A two-dimensional exciton near a dielectric interface in a magnetic field

At the distance d = 1 begins a medium with 3 times the permittivity, so v = 1/r − 0.5/√(r² + 4). In excitonic units the relative motion in the continuum plane has H = −½∇² + V, with V = −v + 0.005r² for equal masses and zero pseudomomentum in a field B = 0.2. Enclose E, the lowest level with angular momentum m = 2.

Bounds are rounded outwards (lower ones down, upper ones up), and coefficients so as to raise the parabola. Gaps and percentages come from the printed numbers.

On radial functions, with measure r dr, H = −½(d²/dr² + (1/r)d/dr) + 2/r² + V. Near 0, v ≈ 1/r − 0.25, and far out v ≈ 0.5/r + 1/r³. Since V ≥ −1/r, the Coulomb level with no nodes, n = 5/2, gives E ≥ −1²/(2·2.5²) = −2/25. V is concave in r², so it lies below the parabola −0.1671 + 0.0074r² that touches at r = 5. Its frequency is ω = √0.0148, so E ≤ −0.1671 + 3ω ≤ 0.1979.

The positive function ψ = r² (r + 260)^(3380) exp(−13.4r) has
  Hψ/ψ = V − 89.78 + 1/r + 45324.5/(r + 260) − 5710510/(r + 260)².
Interval arithmetic shows that this exceeds 0.155 everywhere, so by Barta's theorem E does too.
Some values, each from the unrounded v:
r | r·v | V | parabola | Hψ/ψ
0.1 | 0.975 | −9.75 | −0.167 | 0.318
0.5 | 0.879 | −1.76 | −0.165 | 0.303
1 | 0.776 | −0.771 | −0.160 | 0.277
2 | 0.646 | −0.303 | −0.138 | 0.221
3 | 0.584 | −0.150 | −0.101 | 0.181
5 | 0.536 | 0.0178 | 0.0179 | 0.156
7 | 0.519 | 0.171 | 0.196 | 0.185
10 | 0.510 | 0.449 | 0.573 | 0.304
20 | 0.502 | 1.97 | 2.79 | 1.28

Temple's E ≥ ⟨H⟩ − variance/(ρ − ⟨H⟩) needs a floor ρ under all but one level of m = 2. Counting nodes in a staircase below V gives ρ = 0.377. The trial φ = r² (1 + 0.37r)exp(−0.77r) has Hφ = r² (0.3307 − 0.1096865r)exp(−0.77r) + (V + 1/r)φ, so ⟨H⟩ ≈ 0.19702 − 0.14374 + 0.12635 = 0.17963, the first term being kinetic, with variance 0.00296. Subtracting 0.00296/0.197 gives E ≥ 0.164.

Lehmann's and Ritz's bounds from r² (1 + (α − 0.4)r)exp(−αr), with a geometric sequence of α chosen afresh in each row. The moments (uncertified) are Ritz's, and the variance is that of the mixture with the highest Temple bound. Gaps are relative to the last ⟨v⟩.
functions | first α | ratio | ⟨r⟩ | ⟨v⟩ | variance | lower | upper | gap/⟨v⟩ | seconds, given the α
1 | 0.77 | – | 4.69 | 0.144 | 0.0030 | 0.164 | 0.180 | 0.11 | 0.007
2 | 0.88 | 1.3 | 4.65 | 0.140 | 9.5e-4 | 0.1704 | 0.1751 | 0.034 | 0.01
3 | 1 | 1.2 | 4.60 | 0.140 | 3.2e-4 | 0.1722 | 0.1738 | 0.011 | 0.01
5 | 0.6 | 1.2 | 4.57 | 0.140 | 5.1e-5 | 0.17296 | 0.17318 | 0.0016 | 0.01
8 | 0.7 | 1.2 | 4.57 | 0.140 | 2.7e-6 | 0.173126 | 0.173138 | 8.6e-5 | 0.02
12 | 0.6 | 1.2 | 4.57 | 0.140 | 2.1e-7 | 0.17313534 | 0.17313625 | 6.5e-6 | 0.03
17 | 0.5 | 1.2 | 4.57 | 0.140 | 4.7e-8 | 0.17313594 | 0.17313616 | 1.6e-6 | 0.04

So 0.17313594 ≤ E ≤ 0.17313616. Half of the variance comes from r < 7.8 with one function, and from r < 16 with 17. Relative to ⟨v⟩, the earlier lower bounds fall short of the best upper one by 181% (Coulomb) and 13% (Barta).

Varying B:
B | parabola | lower | upper
0.07 | 0.0453 | 0.03096 | 0.03098
0.14 | 0.1254 | 0.10510 | 0.10511
0.2 | 0.1979 | 0.17313 | 0.17314
0.28 | 0.2975 | 0.26725 | 0.26726
0.56 | 0.6578 | 0.61223 | 0.61224